Critical couplings of the tail 1/r⁶ − 1/r¹² outside a hard core in two dimensions, from Birman–Schwinger traces

In the continuum in two dimensions, H = −∇² − g v(r) (ħ = 1, mass ½), with v(r) = 1/r⁶ − 1/r¹² outside a hard core at r = 1, where the wavefunction vanishes. Bound states with |m| = 1 appear at couplings g₁ < g₂ < …. Bound the first two from the sums Tₙ = Σⱼ gⱼ⁻ⁿ, then repeat for |m| = 2 and for |m| = 3.

Bounds are rounded outwards (lower ones down, upper ones up). Percentages come from the printed numbers.

At zero energy the decaying radial function is f/r, with f″ − f′/r = −g v f and f(∞) = 1. It fits the core when the Jost function D(g) = f(1) vanishes. In f = Σ(−g)ⁿfₙ, with f₀ = 1, the step from v fₙ to fₙ₊₁ turns r^(−p) into r^(2−p)/((p − 2)p). With D = Σ(−g)ⁿdₙ:

v f₀ = 1/r⁶ − 1/r¹²
f₁ = 1/(24r⁴) − 1/(120r¹⁰)
d₁ = 1/24 − 1/120 = 1/30 ≈ 0.03333333
v f₁ = 1/(24r¹⁰) − 1/(20r¹⁶) + 1/(120r²²)
f₂ = 1/(1920r⁸) − 1/(4480r¹⁴) + 1/(52800r²⁰)
d₂ = 1/1920 − 1/4480 + 1/52800 = 39/123200 ≈ 0.0003165584
d₃ = 2771/1976832000, d₄ ≈ 3.579634×10⁻⁹, d₅ ≈ 5.940747×10⁻¹², d₆ ≈ 6.917988×10⁻¹⁵

Decimals are shown rounded, and later steps use unrounded values. D is the determinant Π(1 − g/gⱼ) of a positive kernel, so T₁ = d₁, T₂ = d₁T₁ − 2d₂, and so on by Newton's identities:

T₂ = 1/900 − 39/61600 = 53/110880 ≈ 0.0004779942
T₃ = 53/3326400 − 13/1232000 + 2771/658944000 = 26531/2767564800 ≈ 9.586406×10⁻⁶
T₄ ≈ 3.1954687×10⁻⁷ − 1.5131311×10⁻⁷ + 4.672459×10⁻⁸ − 1.431854×10⁻⁸ ≈ 2.006398×10⁻⁷
T₅ ≈ 4.233741×10⁻⁹, T₆ ≈ 8.949358×10⁻¹¹

Positivity means Tₙ^(−1/n) < g₁ < Tₙ₋₁/Tₙ. By Bonferroni's inequalities, the first zero of D cut off at order n is a lower bound for odd n and an upper one for even n. A validated node count gives 47.283781 < g₁ < 47.283782, and brackets give each printed bound's relative error, from the middle of that interval.

n | Tₙ^(−1/n) | Tₙ₋₁/Tₙ | zero at order n
1 | 30.0 (37%) | none | 30.0 (37%)
2 | 45.7 (3.3%) | 69.8 (48%) | none
3 | 47.07 (0.45%) | 49.9 (5.5%) | 46.0 (2.7%)
4 | 47.249 (0.074%) | 47.78 (1.0%) | 47.41 (0.27%)
5 | 47.2775 (0.013%) | 47.40 (0.25%) | 47.2772 (0.014%)
6 | 47.2826 (0.0025%) | 47.308 (0.051%) | 47.28405 (0.00057%)

Four traces also define a 2×2 Ritz problem, (T₁ − gT₂)(T₃ − gT₄) = (T₂ − gT₃)², or g² − 525.7149g + 22735.88 = 0. Its roots G₁ ≈ 47.548 and G₂ ≈ 478.17 give g₁ ≤ 47.55, 1.9 times closer than T₃/T₄, and g₂ ≤ 479. Taking G₂⁻⁴ ≈ 1.91×10⁻¹¹ out of T₄ raises that trace's bound from 47.2493 to g₁ ≥ 47.2504, which removes 3.2% of its error. Taking G₁⁻² ≈ 0.00044232 out of T₂ gives g₂ ≥ 167, which is 19% below the node count's g₂ ≈ 205.38.

For |m| = 2, the divisor is (p − 2)(p + 2):
v f₀ = 1/r⁶ − 1/r¹²
f₁ = 1/(32r⁴) − 1/(140r¹⁰)
d₁ = 1/32 − 1/140 = 27/1120 ≈ 0.02410714
v f₁ = 1/(32r¹⁰) − 43/(1120r¹⁶) + 1/(140r²²)
f₂ = 1/(3072r⁸) − 43/(282240r¹⁴) + 1/(67200r²⁰)
d₂ = 1/3072 − 43/282240 + 1/67200 = 2123/11289600 ≈ 0.0001880492
d₃ ≈ 7.229402×10⁻⁷, d₄ ≈ 1.653410×10⁻⁹
T₂ = 729/1254400 − 2123/5644800 = 463/2257920 ≈ 0.0002050560
T₃ = 1389/280985600 − 6369/1404928000 + 30768977/14186962944000 ≈ 2.578806×10⁻⁶
T₄ ≈ 6.2167644×10⁻⁸ − 3.8560609×10⁻⁸ + 1.7428022×10⁻⁸ − 6.613641×10⁻⁹ ≈ 3.442142×10⁻⁸
Then g² − 737.6116g + 49303.64 = 0, so 73.41 ≤ g₁ ≤ 74.34 and, from T₂, 203 ≤ g₂ ≤ 664.

For |m| = 3, the divisor is (p − 2)(p + 4):
v f₀ = 1/r⁶ − 1/r¹²
f₁ = 1/(40r⁴) − 1/(160r¹⁰)
d₁ = 1/40 − 1/160 = 3/160 = 0.01875
v f₁ = 1/(40r¹⁰) − 1/(32r¹⁶) + 1/(160r²²)
f₂ = 1/(4480r⁸) − 1/(8960r¹⁴) + 1/(83200r²⁰)
d₂ = 1/4480 − 1/8960 + 1/83200 = 9/72800 ≈ 0.0001236264
v f₂ = 1/(4480r¹⁴) − 3/(8960r²⁰) + 9/(72800r²⁶) − 1/(83200r³²)
f₃ = 1/(967680r¹²) − 1/(1290240r¹⁸) + 1/(5824000r²⁴) − 1/(89856000r³⁰)
d₃ = 1/967680 − 1/1290240 + 1/5824000 − 1/89856000 = 527/1257984000 ≈ 4.189242×10⁻⁷
d₄ ≈ 8.661012×10⁻¹⁰
T₂ = 9/25600 − 9/36400 = 243/2329600 ≈ 0.0001043098
T₃ = 729/372736000 − 27/11648000 + 527/419328000 = 3001/3354624000 ≈ 8.945861×10⁻⁷
T₄ ≈ 1.6773489×10⁻⁸ − 1.2895436×10⁻⁸ + 7.854830×10⁻⁹ − 3.464405×10⁻⁹ ≈ 8.268478×10⁻⁹
Then g² − 992.3041g + 94744.37 = 0, so 104.87 ≤ g₁ ≤ 107.1 and, from T₂, 242 ≤ g₂ ≤ 886.

In these two cases node counts give g₁ ≈ 73.540 and 105.20, and g₂ ≈ 259.69 and 319.43, so g₂/g₁ goes from 4.34 to 3.53 and 3.04. Bargmann's 1/T₁ now falls short of g₁ by 44% and 49%, and T₂^(−1/2) by 5.0% and 6.9%. Since 107.1 < 167, the first |m| = 3 level binds before the second |m| = 1 level.